A particle in a polyiamond of 42 triangles

·· ·· ·· ·· ·· ·· ·· ·· ·· ·· ▼A ▲B ··
·· ·· ·· ·· ▲C ·· ·· ·· ▲D ▼E ▲F ▼G ··
·· ·· ·· ▲H ▼I ▲J ·· ▲K ▼L ▲M ▼N ▲O ··
·· ▼P ▲Q ▼R ▲S ▼T ▲U ▼V ▲W ▼X ▲Y ▼Z ▲a
▼b ▲c ▼d ▲e ▼f ▲g ▼h ▲i ▼j ▲k ▼l ▲m ··
·· ·· ·· ▼n ·· ▼o ·· ▼p ·· ·· ·· ·· ··

These equilateral triangles of side 1 are joined along their common edges. Bound the lowest eigenvalue λ₁ of the continuum −∇² with hard walls. Where is the particle?

Bounds are rounded outwards (lower ones down, upper ones up), and the tabulated levels μ are rounded down. Gaps come from the printed bounds.

The area is 21√3/2, so Faber–Krahn gives λ₁ ≥ 0.9990. Along the three lattice directions, chord lengths ℓ are at most (6, 5, 4) in U, X, h and i; (6, 5, 3) in V, W, g and j; (6, 4, 3) in Q, R, T, Y, d and l. Each chord costs at least π²/ℓ², |∇ψ|² is 2/3 of the three squared derivatives' sum, and no triangle, listed or not, has a smaller Σ1/ℓ² than the first, so λ₁ ≥ (2π²/3)(1/36 + 1/25 + 1/16) ≥ 0.8571.

Crouzeix–Raviart functions are linear on each triangle and match only at edge midpoints. Their lowest level μ obeys μu = 16u − 4s, where s sums u over the other edges of an edge's two triangles. By Collatz–Wielandt, the largest s/u for any positive u on the 49 inner edges bounds μ from below:

edge | u | s | s/u ≤
AB | 2 | 5 | 2.500
BG | 5 | 2 + 16 = 18 | 3.600
CI | 12 | 20 + 23 = 43 | 3.584
DE | 14 | 31 + 18 = 49 | 3.500
DL | 31 | 14 + 41 + 56 = 111 | 3.581
EF | 18 | 14 + 16 + 34 = 64 | 3.556
FG | 16 | 5 + 18 + 34 = 57 | 3.563
FN | 34 | 18 + 16 + 55 + 33 = 122 | 3.589
HI | 20 | 12 + 36 + 23 = 71 | 3.550
HR | 36 | 20 + 45 + 64 = 129 | 3.584
IJ | 23 | 12 + 20 + 51 = 83 | 3.609
JT | 51 | 23 + 76 + 85 = 184 | 3.608
KL | 41 | 31 + 61 + 56 = 148 | 3.610
KV | 61 | 41 + 90 + 89 = 220 | 3.607
LM | 56 | 31 + 41 + 55 + 75 = 202 | 3.608
MN | 55 | 34 + 56 + 75 + 33 = 198 | 3.600
MX | 75 | 56 + 55 + 88 + 72 = 271 | 3.614
NO | 33 | 34 + 55 + 29 = 118 | 3.576
OZ | 29 | 33 + 48 + 22 = 103 | 3.552
PQ | 23 | 45 + 37 = 82 | 3.566
QR | 45 | 36 + 23 + 37 + 64 = 160 | 3.556
Qd | 37 | 23 + 45 + 24 + 42 = 134 | 3.622
RS | 64 | 36 + 45 + 76 + 75 = 232 | 3.625
ST | 76 | 51 + 64 + 75 + 85 = 275 | 3.619
Sf | 75 | 64 + 76 + 60 + 70 = 270 | 3.600
TU | 85 | 51 + 76 + 90 + 91 = 308 | 3.624
UV | 90 | 61 + 85 + 91 + 89 = 326 | 3.623
Uh | 91 | 85 + 90 + 77 + 77 = 329 | 3.616
VW | 89 | 61 + 90 + 88 + 83 = 322 | 3.618
WX | 88 | 75 + 89 + 83 + 72 = 319 | 3.625
Wj | 83 | 89 + 88 + 70 + 52 = 299 | 3.603
XY | 72 | 75 + 88 + 48 + 50 = 261 | 3.625
YZ | 48 | 29 + 72 + 50 + 22 = 173 | 3.605
Yl | 50 | 72 + 48 + 35 + 24 = 179 | 3.580
Za | 22 | 29 + 48 = 77 | 3.500
bc | 7 | 24 | 3.429
cd | 24 | 37 + 7 + 42 = 86 | 3.584
de | 42 | 37 + 24 + 60 + 29 = 150 | 3.572
ef | 60 | 75 + 42 + 29 + 70 = 216 | 3.600
en | 29 | 42 + 60 = 102 | 3.518
fg | 70 | 75 + 60 + 77 + 41 = 253 | 3.615
gh | 77 | 91 + 70 + 41 + 77 = 279 | 3.624
go | 41 | 70 + 77 = 147 | 3.586
hi | 77 | 91 + 77 + 70 + 41 = 279 | 3.624
ij | 70 | 83 + 77 + 41 + 52 = 253 | 3.615
ip | 41 | 77 + 70 = 147 | 3.586
jk | 52 | 83 + 70 + 35 = 188 | 3.616
kl | 35 | 50 + 52 + 24 = 126 | 3.600
lm | 24 | 50 + 35 = 85 | 3.542

So μ ≥ 16 − 4×29/8 = 3/2, from RS, WX and XY. Liu's bound 1/λ₁ ≤ 1/μ + (0.1893h)² allows for what such functions miss on triangles of side h. With h = 1 it gives λ₁ ≥ 1.423. From above, take a continuous piecewise linear ψ with these values on the lattice with h = 1/2, where dots lie on the wall:

                                         ·   ·   ·
                                           ·   0   ·
                     ·               ·   ·   ·   0   ·
                   ·   ·           ·   4   4   2   ·
                 ·   1   ·       ·   7   9   7   ·
               ·   2   2   ·   ·   9  14  13   7   ·
     ·   ·   ·   3   5   5   ·  10  16  17  13   6   ·
       ·   1   3   6   8   8  11  16  18  15   9   3   ·
 ·   ·   ·   3   5   7   9  11  14  15  14   9   ·   ·   ·
   ·   0   1   3   4   6   7   9  10   9   7   3   ·
     ·   ·   ·   1   ·   2   ·   4   ·   ·   ·   ·   ·
               ·   ·   ·   ·   ·   ·
                 ·       ·       ·

With Σψ² = 4253 and Σψψ′ = 11100 over neighbouring pairs, λ₁ ≤ 32(12759 − 11100)/(12759 + 11100) ≤ 2.226. On finer meshes, the same two methods give:

h | edges | μ | lower | upper | gap/upper | time
1/2 | 224 | 1.8258 | 1.796 | 2.211 | 19% | 10 ms
1/4 | 952 | 1.927 | 1.918 | 2.074 | 7.5% | 20 ms
1/8 | 3920 | 1.967 | 1.964 | 2.026 | 3.1% | 70 ms
1/16 | 15904 | 1.983 | 1.982 | 2.008 | 1.3% | 1.0 s (also bounding λ₂ to λ₅)

Given λ₂ ≥ 2.73 from the last mesh, Lehmann–Goerisch with 4241 quartic functions narrows this to 1.99473 ≤ λ₁ ≤ 1.99494.

From the largest down, the probabilities in the best trial state, and in brackets those of the Crouzeix–Raviart eigenvector at h = 1 (both uncertified), are W 11.8% (8.3%), X 11.1% (6.7%), M 8.1% (4.1%), V 7.8% (7.4%), U 6.4% (8.8%), j 6.2% (5.4%), Y 5.5% (3.5%), h 5.2% (7.5%), L 4.0% (2.0%), S 3.4% (5.5%), N 3.4% (1.8%), T 3.3% (5.7%) and the other 30 together 23.8% (33.3%).